A local average in the Ising antiferromagnet in a field on the martini lattice

The infinite martini lattice has sites A, B, C and D in each cell (x,y). The bonds are A–B, A–C, A–D(0,−1), B–C, B–D(−1,0), C–D and their translates, where a bare letter means cell 0. Each site has a spin + or −, and δᵢⱼ is 1 for equal spins and 0 otherwise, while uᵢ is 1 for + and 0 for −. The Boltzmann weight has a factor (1/2)^δᵢⱼ for each bond and 2^uᵢ for each site. Up to a shift of the energy's zero, that is H = −ΣJσᵢσⱼ − hΣσᵢ with βJ = −0.347 and βh = 0.347. Bound ⟨uᵢ⟩ on site A, averaged over the lattice's symmetries, in any periodic Gibbs state.

Bounds are rounded outwards (lower ones down, upper ones up), and the gaps between them come from the printed numbers.

Averaging over lattice symmetries keeps a state Gibbs. In a Gibbs state any finite set of free sites has Boltzmann probabilities given its boundary (the Dobrushin–Lanford–Ruelle equations), but the boundary's distribution is unknown. So any quantity's average lies between its least and greatest conditional mean, and terms that average to zero by symmetry may be added to it first. The tables give these conditional means, with one boundary state for each distinct row of means, and in each ⟨X⟩ is the wanted average.

Let site 0 = A be free, with the boundary 1 = B, 2 = C, 3 = D(0,−1). Take X = u₀ and Y = (u₁ + u₂)/2. By symmetry ⟨X⟩ = ⟨Y⟩.
boundary | odds +:− | X | Y | X − (3/8)(X − Y)
+++ | 1:4 | 1/5 | 1 | 1/2
++− | 1:1 | 1/2 | 1 | 11/16
+−+ | 1:1 | 1/2 | 1/2 | 1/2
+−− | 4:1 | 4/5 | 1/2 | 11/16
−−+ | 4:1 | 4/5 | 0 | 1/2
−−− | 16:1 | 16/17 | 0 | 0.588
X − (3/8)(X − Y) is least at +++, +−+ and −−+, so ⟨X⟩ ≥ 1/2. X − (3/8)(X − Y) is greatest at ++− and +−−, so ⟨X⟩ ≤ 11/16.

Let sites 0 = D(0,−1) and 1 = A be free, with the boundary 2 = B(1,−1), 3 = C(0,−1), 4 = B, 5 = C. Take X = u₁, Y = (u₄ + u₅)/2 and V = (u₂ + u₃)/2. By symmetry ⟨X⟩ = ⟨Y⟩ and ⟨X⟩ = ⟨V⟩.
boundary | odds ++:+−:−+:−− | X | Y | V | X − (16/41)(X − Y) + (5/62)(X − V) | X − (22/51)(X − Y) + (8/67)(X − V)
++++ | 1:4:4:4 | 5/13 | 1 | 1 | 0.575 | 0.577
+++− | 1:1:4:1 | 5/7 | 1/2 | 1 | 0.608 | 0.5877
++−− | 4:1:16:1 | 10/11 | 0 | 1 | 0.54699 | 0.506
+−++ | 1:4:1:1 | 2/7 | 1 | 1/2 | 0.547 | 0.568
+−+− | 4:4:4:1 | 8/13 | 1/2 | 1/2 | 0.580 | 0.579
+−−− | 16:4:16:1 | 32/37 | 0 | 1/2 | 0.557 | 0.535
−−++ | 4:16:1:1 | 5/22 | 1 | 0 | 0.547 | 2599/4422
−−+− | 16:16:4:1 | 20/37 | 1/2 | 0 | 0.568 | 0.5876
−−−− | 64:16:16:1 | 80/97 | 0 | 0 | 0.569 | 0.567
X − (16/41)(X − Y) + (5/62)(X − V) is least at ++−−, so ⟨X⟩ ≥ 0.5469. X − (22/51)(X − Y) + (8/67)(X − V) is greatest at −−++, so ⟨X⟩ ≤ 2599/4422.

Let sites 0 = D(−1,0), 1 = A and 2 = B be free, with the boundary 3 = A(−1,1), 4 = C(−1,0), 5 = C, 6 = D(0,−1). Take X = u₁, Y = u₅, V = u₂ and W = (u₂ + u₃ + u₄ + u₅)/4. By symmetry ⟨X⟩ = ⟨Y⟩, ⟨V⟩ = ⟨Y⟩ and ⟨X⟩ = ⟨W⟩.
boundary | odds +++:++−:+−+:+−−:−++:−+−:−−+:−−− | X | Y | V | W | X − (37/38)(X − Y) + (21/29)(V − Y) + (13/66)(X − W) | X − (219/220)(X − Y) + (19/26)(V − Y) + (9/41)(X − W)
++++ | 1:4:4:4:4:4:16:4 | 13/41 | 1 | 25/41 | 37/41 | 0.584 | 0.583
+++− | 1:4:1:1:4:4:4:1 | 13/20 | 1 | 1/2 | 7/8 | 0.584 | 0.584
++−+ | 4:4:4:1:16:4:16:1 | 14/25 | 0 | 4/5 | 7/10 | 0.56647 | 0.556
++−− | 16:16:4:1:64:16:16:1 | 56/67 | 0 | 50/67 | 46/67 | 0.592 | 0.582
+−++ | 1:4:4:4:1:1:4:1 | 7/20 | 1 | 1/2 | 5/8 | 0.567 | 0.571
+−+− | 4:16:4:4:4:4:4:1 | 28/41 | 1 | 16/41 | 49/82 | 0.567 | 0.572
+−−+ | 16:16:16:4:16:4:16:1 | 52/89 | 0 | 64/89 | 153/356 | 0.567 | 0.562
+−−− | 64:64:16:4:64:16:16:1 | 208/245 | 0 | 32/49 | 81/196 | 0.581 | 0.577
−−++ | 4:16:16:16:1:1:4:1 | 22/59 | 1 | 25/59 | 21/59 | 0.570 | 0.580
−−+− | 16:64:16:16:4:4:4:1 | 88/125 | 1 | 8/25 | 33/100 | 0.573 | 0.584
−−−+ | 64:64:64:16:16:4:16:1 | 148/245 | 0 | 32/49 | 8/49 | 0.576 | 0.577
−−−− | 256:256:64:16:64:16:16:1 | 592/689 | 0 | 400/689 | 100/689 | 0.584 | 0.584904
X − (37/38)(X − Y) + (21/29)(V − Y) + (13/66)(X − W) is least at ++−+, so ⟨X⟩ ≥ 0.5664. X − (219/220)(X − Y) + (19/26)(V − Y) + (9/41)(X − W) is greatest at −−−−, so ⟨X⟩ ≤ 0.5850.

Using every such identity gives a linear program for the boundary states' probabilities. Each row below adds one set of free sites, which replaces any that it contains. Gaps are relative to |⟨uᵢ⟩ − 1/2|, the distance from random states, which is 0.0749 at the last row's midpoint.
region added | unknowns | ⟨uᵢ⟩ ≥ | ⟨uᵢ⟩ ≤ | gap | time
each single site | 10 | 0.560 | 0.589 | 39% | <0.01 s
A, B | 10 | 0.567 | 0.583 | 21% | <0.01 s
D(0,−1), A | 16 | 0.5707 | 0.5791 | 11% | <0.01 s
A, B, C | 14 | 0.5722 | 0.5778 | 7.5% | <0.01 s
D(−1,0), A, B | 20 | 0.5732 | 0.5765 | 4.4% | 0.01 s
D(−1,0), A, B, C | 10 | 0.5739 | 0.5757 | 2.4% | <0.01 s
D(0,−1), A(1,−1), B(1,−1), A, B | 30 | 0.5742 | 0.5755 | 1.7% | 0.02 s
D(0,−1), A(1,−1), B(1,−1), A, B, C | 32 | 0.57480 | 0.57500 | 0.27% | 0.02 s
D(0,−1), A(1,−1), B(1,−1), C(1,−1), A, B, C | 20 | 0.57481 | 0.57500 | 0.25% | 0.01 s
A, B, C, D, A(1,0), B(1,0), A(0,1), B(0,1) | 56 | 0.57481 | 0.57497 | 0.21% | 0.09 s

In row 9, the range is [0.4180, 0.6830] from one region and its own symmetries alone, [0.5743, 0.5754] with identities between single sites and [0.5748, 0.5750] with those between pairs. The largest shifts, in total variation, that each neighbour alone can cause in a site's distribution sum to as much as 3×3/10 = 0.900, so Dobrushin's criterion proves the Gibbs state unique. With the weight (1/2)^(δᵢⱼ) changed to w^(δᵢⱼ), row 9 gives [0.5423, 0.5565] at w = 1/5, [0.5560, 0.5582] at w = 1/3, [0.6001, 0.6002] at w = 2/3 and [0.6246, 0.6247] at w = 4/5.